Gap of a valence-bond solid of spins 3 and 2

An infinite chain repeats the sites A, B, C, of spins 3, 2, 3. H = Σhᵢ has P(4) + P(5) on AB, 4P(4) + 4P(5) on BC and 4P(3) + 4P(4) + 4P(5) + 4P(6) on CA, where P(J) projects two neighbours on total spin J. Bound the bulk gap Δ.

All bounds are rounded outwards (lower ones down, upper ones up). The percentage width comes from the printed bounds, as does the percentage after “at least”, which is rounded down.

The ground state Ω has n = 2, 2, 4 spin-½ singlets on AB, BC, CA, which caps J at 3, 3, 2, and is unique by the AKLT argument. With x = Sᵢ·Sᵢ₊₁:
AB: J = 1, 2, 3, 4, 5 has x = −8, −6, −3, 1, 6, so h = −(x + 8)(x + 6)(x + 3)(x − 7)/1512
BC: J = 1, 2, 3, 4, 5 has x = −8, −6, −3, 1, 6, so h = −(x + 8)(x + 6)(x + 3)(x − 7)/378
CA: J = 0, 1, 2, 3, 4, 5, 6 has x = −12, −11, −9, −6, −2, 3, 9, so h = −(x + 12)(x + 11)(x + 9)(5x³ − 56x² + 102x − 72)/85050

Upper bounds. The single mode ΣuᵢSᵢᶻΩ is orthogonal to Ω. Sᵢᶻ raises a bond's total spin J by at most 1, so the bond costs K|uᵢ − uᵢ₊₁|², with K the product of the top J's probability, the mean squared matrix element and the first penalty. Correlations are ⟨SᵢᶻSⱼᶻ⟩ = (Sᵢ+1)(Sⱼ+1)/3 times −n/(n+2) for each bond between.
bond | J: probability | squared element | K | −n/(n+2)
AB | 1: 9/25, 2: 2/5, 3: 6/25 | 3 → 4: 25/28 | 3/14 | −1/2
BC | 1: 9/25, 2: 2/5, 3: 6/25 | 3 → 4: 25/28 | 6/7 | −1/2
CA | 0: 5/21, 1: 10/21, 2: 2/7 | 2 → 3: 2 | 16/7 | −2/3
For uᵢ = (−1)ⁱ a cell has energy 94/7 and squared norm 216/5, so Δ ≤ 235/756. Multiplying uᵢ by 4, 5, −3 on A, B, C changes these to 323/14 and 1988/15, so Δ ≤ 0.175. Optimizing a plane wave that alters Ω's matrix-product tensors on 1, 2 sites (28, 150 parameters, 0.08 s) gives Δ ≤ 0.174, 0.137 at a phase per cell of π. On 1 site, waves with Sᶻ = 0, 1, 2 give 0.174, 0.174, 0.644.

On three sites the penalized spins of the two bonds overlap by 6j symbols. The lowest sectors of h₁ + h₂ with several states in which both bonds can be penalized:
sites | total spin | bond spins | overlaps | least nonzero level
ABC | 3 | 4,5 × 4,5 | [[1/2,1/7], [1/7,1/42]] | 21609E⁴ − 216090E³ + 687911E² − 738430E + 245025 = 0, E = 0.6522
ABC | 4 | 4,5 × 4,5 | [[9/14,√39/21], [√39/21,1/14]] | 21609E⁴ − 216090E³ + 661647E² − 607110E + 140569 = 0, E = 0.3509
ABC | 5 | 4,5 × 4,5 | [[17/28,1/2], [1/2,1/6]] | 1764E⁴ − 17640E³ + 51887E² − 38935E + 3549 = 0, E = 0.1054
ABC | 6 | 4,5 × 4,5 | [[1/4,√2/2], [√2/2,1/3]] | (E − 5)(36E² − 180E + 119) = 0, E = (15 − √106)/6
BCA | 1 | 4 × 3 | [[1/√14]] | 7E² − 56E + 104 = 0, E = (28 − 2√14)/7
BCA | 2 | 4,5 × 3,4 | [[2√105/35,√55/35], [√1155/210,√5/70]] | 1029E⁴ − 16464E³ + 91952E² − 208768E + 154176 = 0, E = 1.425
BCA | 3 | 4,5 × 3,4,5 | [[√77/14,1/2,1/7], [√77/21,1/7,1/42]] | 0.3353
BCA | 4 | 4,5 × 3,4,5,6 | [[√1155/210,69√55/770,4√105/105,√(13/2310)], [√5005/105,3√2145/385,√455/210,1/√6930]] | (E − 4)²(E − 8)(441E² − 3528E + 5500) = 0, E = (84 − 2√389)/21
CAB | 1 | 3 × 4 | [[1/√14]] | 7E² − 35E + 26 = 0, E = (35 − √497)/14
CAB | 2 | 3,4 × 4,5 | [[2√105/35,√1155/210], [√55/35,√5/70]] | 1029E⁴ − 10290E³ + 32249E² − 32620E + 9636 = 0, E = 0.5233
CAB | 3 | 3,4,5 × 4,5 | [[√77/14,√77/21], [1/2,1/7], [1/7,1/42]] | (E − 4)(7203E⁴ − 72030E³ + 212954E² − 164395E + 18150) = 0, E = 0.1320
CAB | 4 | 3,4,5,6 × 4,5 | [[√1155/210,√5005/105], [69√55/770,3√2145/385], [4√105/105,√455/210], [√(13/2310),1/√6930]] | (E − 4)²(E − 5)(441E² − 2205E + 1375) = 0, E = 0.7302
Over all sectors, listed or not, the nonzero levels are at least 0.1054 on ABC; 0.3352 on BCA; 0.1319 on CAB. As H² ≥ Σ(hᵢ + hᵢ₊₁)² − Σhᵢ², and h² is at most its largest weight times h, H² ≥ γH holds with γ, set by BC, equal to 0.1054 + 0.3352 − 4, which is not positive.

Lower bounds. Let εₘ be the least nonzero level of m consecutive terms with open ends. Terms more than 1 apart commute, so their products are ≥ 0, and ‖h‖ ≤ 4. Squaring the block and adding its translates, as Knabe did, then gives Δ ≥ (mεₘ − 4)/(m − 1), which no length below makes positive. More flexibly, a semidefinite program makes Σᵢⱼhᵢhⱼ/(m − |i − j|) − γΣhᵢ/m + Y⊗1 − 1⊗Y ≥ 0 on the block, where Y acts on the excited states of m − 1 terms, within each total spin. Over all translates Y cancels and only distant products are missing, so H² ≥ γH and Δ ≥ γ.
m | largest matrix | εₘ ≥ | its total spin and sites | unknowns in Y | γ | seconds
2 | 5 | 0.1054 | 5, ABC | 8 | fails (≈ −2.0) | 0.1
3 | 27 | 0.0982 | 2, CABC | 179 | fails (≈ −0.20) | 0.6
4 | 150 | 0.1356 | 4, BCABC | 4742 | 0.0768 | 32

What mattered at m = 4. Each version of that inequality is limited by a worst block state (uncertified), whose products at distance 0, 1, … add up to about the best γ, in units of its energy. With Y = 0 it has 1, 12, 49, 38% of its energy on successive terms, whereas Y forces equal shares, on average over where the block starts.
version | % of its energy in the leading parts of h | products by distance | γ
Y = 0 | BC(4): 39, CA(3): 30, AB(4): 11, BC(5): 9, the rest: 11 | 3.645, −4.679, 0.418, 0.005 | none
no products beyond distance 1 | AB(4): 29, BC(4): 25, CA(3): 22, CA(4): 11, the rest: 13 | 2.967, −3.476 | none
full | AB(4): 54, CA(3): 18, BC(4): 17, CA(4): 4, the rest: 7 | 2.2600, −2.4685, 0.2742, 0.0112 | 0.0768

So 0.0768 ≤ Δ ≤ 0.137, a width of 44% of the upper bound. The bound from the best explicit u above is too high by at least 27%.